Rydberg blockade on a ring of 18, at detuning Δ = −1

18 atoms are numbered around a ring, and neighbours are blockaded. No such pair may be doubly excited. In units of half the Rabi frequency, H = −Σ σˣᵢ − Δk on the allowed configurations, where k counts excited atoms and Δ = −1. Bound the lowest energy E₀.

Bounds, including those on Hψ/ψ, ⟨k⟩ and the cliques' levels, are rounded outwards (lower ones down, upper ones up). Widths come from the printed bounds.

Keeping the blockade only inside the cliques {1,18}, {2,3}, {4,5}, {6,7}, {8,9}, {10,11}, {12,13}, {14,15}, {16,17} enlarges the space, which can only lower the energy. Each clique is then a superatom whose drive grows as √size, with lowest level −(−1 + √(1 + 4×2))/2 = −1, so E₀ ≥ −9×1 = −9.

Off-diagonal elements are ≤ 0, so E₀ ≥ min Hψ/ψ for any ψ > 0 (Barta). The N(k) configurations with k excitations leave at most F(k) atoms free to be excited. Take ψ = 0.5ᵏ. Then Hψ/ψ (last column) is lowest for an excited set that leaves the most free:
k | N | such a set | its free atoms | F | −k/0.5 + k − 0.5F ≥
0 | 1 | {} | {1…18} | 18 | −9
1 | 18 | {1} | {3…17} | 15 | −8.5
2 | 135 | {1,3} | {5…17} | 13 | −8.5
3 | 546 | {1,3,5} | {7…17} | 11 | −8.5
4 | 1287 | {1,3,5,7} | {9…17} | 9 | −8.5
5 | 1782 | {1,3,5,7,9} | {11…17} | 7 | −8.5
6 | 1386 | {1,3,5,7,9,11} | {13…17} | 5 | −8.5
7 | 540 | {1,3,5,7,9,11,13} | {15,16,17} | 3 | −8.5
8 | 81 | {1,3,5,7,9,11,13,15} | {17} | 1 | −8.5
9 | 2 | {1,3,5,7,9,11,13,15,17} | {} | 0 | −9
So this ψ gives E₀ ≥ −9.00. From above, ψ = 0.45ᵏ weights the rows by N×0.2025ᵏ, mostly k = 0 (5.7%), k = 1 (20.7%), k = 2 (31.5%), k = 3 (25.8%), k = 4 (12.3%) and k = 5 (3.4%). The unrounded weights give ⟨k⟩ ≥ 2.310, so E₀ ≤ −(−1 + 2/0.45)⟨k⟩ ≤ −7.95.

Now let ψ be any function of k. Barta gives E₀ ≥ −8.52 if every ratio r(k) = ψ(k+1)/ψ(k) has F(k)r(k) ≤ 8.52 + k − k/r(k−1). Rounding each down:
  r(0) = 8.52/18 → 0.4733
  r(1) = (8.52 + 1 − 1/0.4733)/15 → 0.4938
  r(2) = (8.52 + 2 − 2/0.4938)/13 → 0.4976
  r(3) = (8.52 + 3 − 3/0.4976)/11 → 0.4991
  r(4) = (8.52 + 4 − 4/0.4991)/9 → 0.5006
  r(5) = (8.52 + 5 − 5/0.5006)/7 → 0.5045
  r(6) = (8.52 + 6 − 6/0.5045)/5 → 0.5254
  r(7) = (8.52 + 7 − 7/0.5254)/3 → 0.7322
  r(8) = (8.52 + 8 − 8/0.7322)/1 → 5.594
and finally 8.52 + 9 − 9/5.594 ≈ 16 ≥ 0. This is a tridiagonal eigenproblem with squared off-diagonals (k+1)F(k) = 18, 30, 39, 44, 45, 42, 35, 24, 9. Rayleigh's upper bound replaces F(k) by its mean (k+1)N(k+1)/N(k), giving 18, 2²×135/18 ≈ 30.0, 3²×546/135 ≈ 36.4, 4²×1287/546 ≈ 37.7, 5²×1782/1287 ≈ 34.6, 6²×1386/1782 ≈ 28.0, 7²×540/1386 ≈ 19.1, 8²×81/540 ≈ 9.60, 9²×2/81 ≈ 2.00.

Barta's and Rayleigh's bounds, each optimized separately, with parameters counted after symmetry and widths relative to the 7.9686 that driving provably gains:
  ψ(k), from the two tridiagonal eigenvalues (9 parameters): [−8.5162, −7.9591], 7.0%
  × a factor per free atom (10 parameters): [−7.9975, −7.9683], 0.37%
  eigenvector (all 5778 configurations): [−7.9687, −7.9686]

Elsewhere ψ(k) gives [−3.92, −3.88] at Δ = −4, [−12.03, −10.81] at Δ = 0, [−23.31, −20.62] at Δ = 2 and [−180.46, −180.10] at Δ = 20. For large Δ the ends approach −9Δ − 9/Δ and −9Δ − 2.00/Δ.